A four-state model of the double occupancy of B3 in vinylborane, bounded by hand

Vinylborane, C₂H₅B, is the planar all-trans zigzag CH₂–CH–BH₂, numbered 1 to 3 in that order. Its chain bonds lie in the yz plane at ±30° to +y, with the even atoms towards +z, and all its angles are 120°. It has C1–C2 = 1.35, C2–B3 = 1.55, C–H = 1.09 and B–H = 1.19 Å. Take the Coulomb Hamiltonian Ĥ of 2 π electrons (20 more are frozen) in 3 orbitals: π₁² of Hartree–Fock (RHF) in cc-pVDZ, and the 2 virtual π combinations closest to the STO-3G space. A is the double occupancy of B3, n↑n↓ in its atomic π orbital. Atomic orbitals are the valence STO-3G functions, projected on the active orbitals and Löwdin-orthogonalized.

Keep only the RHF determinant Φ and the normalized parts π₁² → π₂² of ĤΦ, π₁ → π₂ of AΦ and π₁² → π₃² of ĤΦ. In that order, rounding defines a finite model. With rows separated by semicolons, the energy above Φ's, in 0.01 Eh, is
H = [0, 7, 0, 8; 7, 73, 5, 13; 0, 5, 36, 1; 8, 13, 1, 95],
and A = 0.0041 + 0.01B, with
B = [0, 4, 2, 2; 4, 34, 16, 21; 2, 16, 7, 10; 2, 21, 10, 12].
Enclose ⟨B⟩ in the lowest eigenvector ψ of H, whose eigenvalue is E₀. Bounds are rounded outwards.

The bounds on s² and 2sΔ, and the second proof's energy U, are rounded up before they are used. Widths and the percentage come from the printed numbers.

Without its first row and column, H has Gershgorin discs that start at 73 − 5 − 13 = 55, 36 − 5 − 1 = 30 and 95 − 13 − 1 = 81. By interlacing, its second eigenvalue is at least β = 30. The discs of B give −21 ≤ B ≤ 75. A trial vector with mean energy U and variance σ² is within an angle of ψ whose sine s obeys s² ≤ σ²/(σ² + (β − U)²). If B has mean b and variance Δ² in it, splitting ψ along and across it gives b − 2sΔ − s²(b + 21) ≤ ⟨B⟩ ≤ b + 2sΔ + s²(75 − b).

Φ itself has U = b = 0, σ² = 7² + 8² = 113 and Δ² = 4² + 2² + 2² = 24. So s² ≤ 113/(113 + 30²) ≈ 0.112, 2sΔ ≤ 3.28, and ⟨B⟩ lies in [−6, 12].

First-order perturbation theory gives (1, −7/73, 0/36, −8/95), and 20 times that rounds to v = (20, −2, 0, −2). Then v·v = 408, Hv = (−30, −32, −12, −56) and Bv = (−12, −30, −12, −26), so U = −424/408 ≈ −1.0392, σ² = 5204/408 − U² ≈ 11.675, b = −128/408 ≈ −0.314 and Δ² = 1864/408 − b² ≈ 4.470. So s² ≤ 11.675/(11.675 + 31.039²) ≈ 0.0120, 2sΔ ≤ 0.464, and ⟨B⟩ lies in [−1.1, 1.1].

Correcting each entry but the first by its residual over H_ii − U gives (20, −2 + 34.1/74, 12/37, −2 + 58.1/96), and 5 times that rounds to v = (100, −8, 2, −7). Then v·v = 10117, Hv = (−112, 35, 25, 33) and Bv = (−42, 13, 16, −32), so U = −11661/10117 ≈ −1.152614, σ² = 15483/10117 − U² ≈ 0.20187, b = −4048/10117 ≈ −0.400 and Δ² = 3213/10117 − b² ≈ 0.1575. So s² ≤ 0.20187/(0.20187 + 31.153²) ≈ 0.000208, 2sΔ ≤ 0.0115, and ⟨B⟩ lies in [−0.416, −0.372].

A second proof needs no gap. If H + λB − L is positive, its mean in ψ gives λ⟨B⟩ ≥ L − E₀ ≥ L − U, with U = −1.1526 from the last v. Each L is just under the lowest eigenvalue of H + λB, found numerically, at the best of 12 round λ of each sign. For λ = 1 and L = −1.558 that matrix is [1.558, 11, 2, 10; 11, 108.558, 21, 34; 2, 21, 44.558, 11; 10, 34, 11, 108.558]. Eliminating from the last row up, exactly but shown rounded, leaves [0.63683, 7.86803, 0.98672; 7.86803, 97.90931, 17.55484; 0.98672, 17.55484, 43.44339], then [0.61442, 7.46932; 7.46932, 90.81566], and finally 0.61442 − 7.46932²/90.81566 ≈ 9×10⁻⁵. All pivots are positive, so ⟨B⟩ ≥ (−1.558 + 1.1526)/1 = −0.4054.

For λ = −1 and L = −0.7601 that matrix is [0.7601, 3, −2, 6; 3, 39.7601, −11, −8; −2, −11, 29.7601, −9; 6, −8, −9, 83.7601]. Eliminating from the last row up, exactly but shown rounded, leaves [0.3303, 3.57307, −1.3553; 3.57307, 38.99601, −11.8596; −1.3553, −11.8596, 28.79305], then [0.26651, 3.01483; 3.01483, 34.11115], and finally 0.26651 − 3.01483²/34.11115 ≈ 5×10⁻⁵. All pivots are positive, so ⟨B⟩ ≤ (−0.7601 + 1.1526)/(−1) = −0.3925.

The second proof's interval is 3.4 times narrower than the first proof's best. Together they put ⟨B⟩ in [−0.4054, −0.3925], and this model's ⟨A⟩ in [0.000046, 0.000175]. Diagonalization (uncertified) gives E₀ = −1.1557, a second eigenvalue of 35.3 against β = 30, and ⟨B⟩ = −0.400, of whose size the width is 3.2%. With all ¹A′ states of these orbitals, ⟨A⟩ would be 0.001; the bounds cover neither the truncation nor the rounding.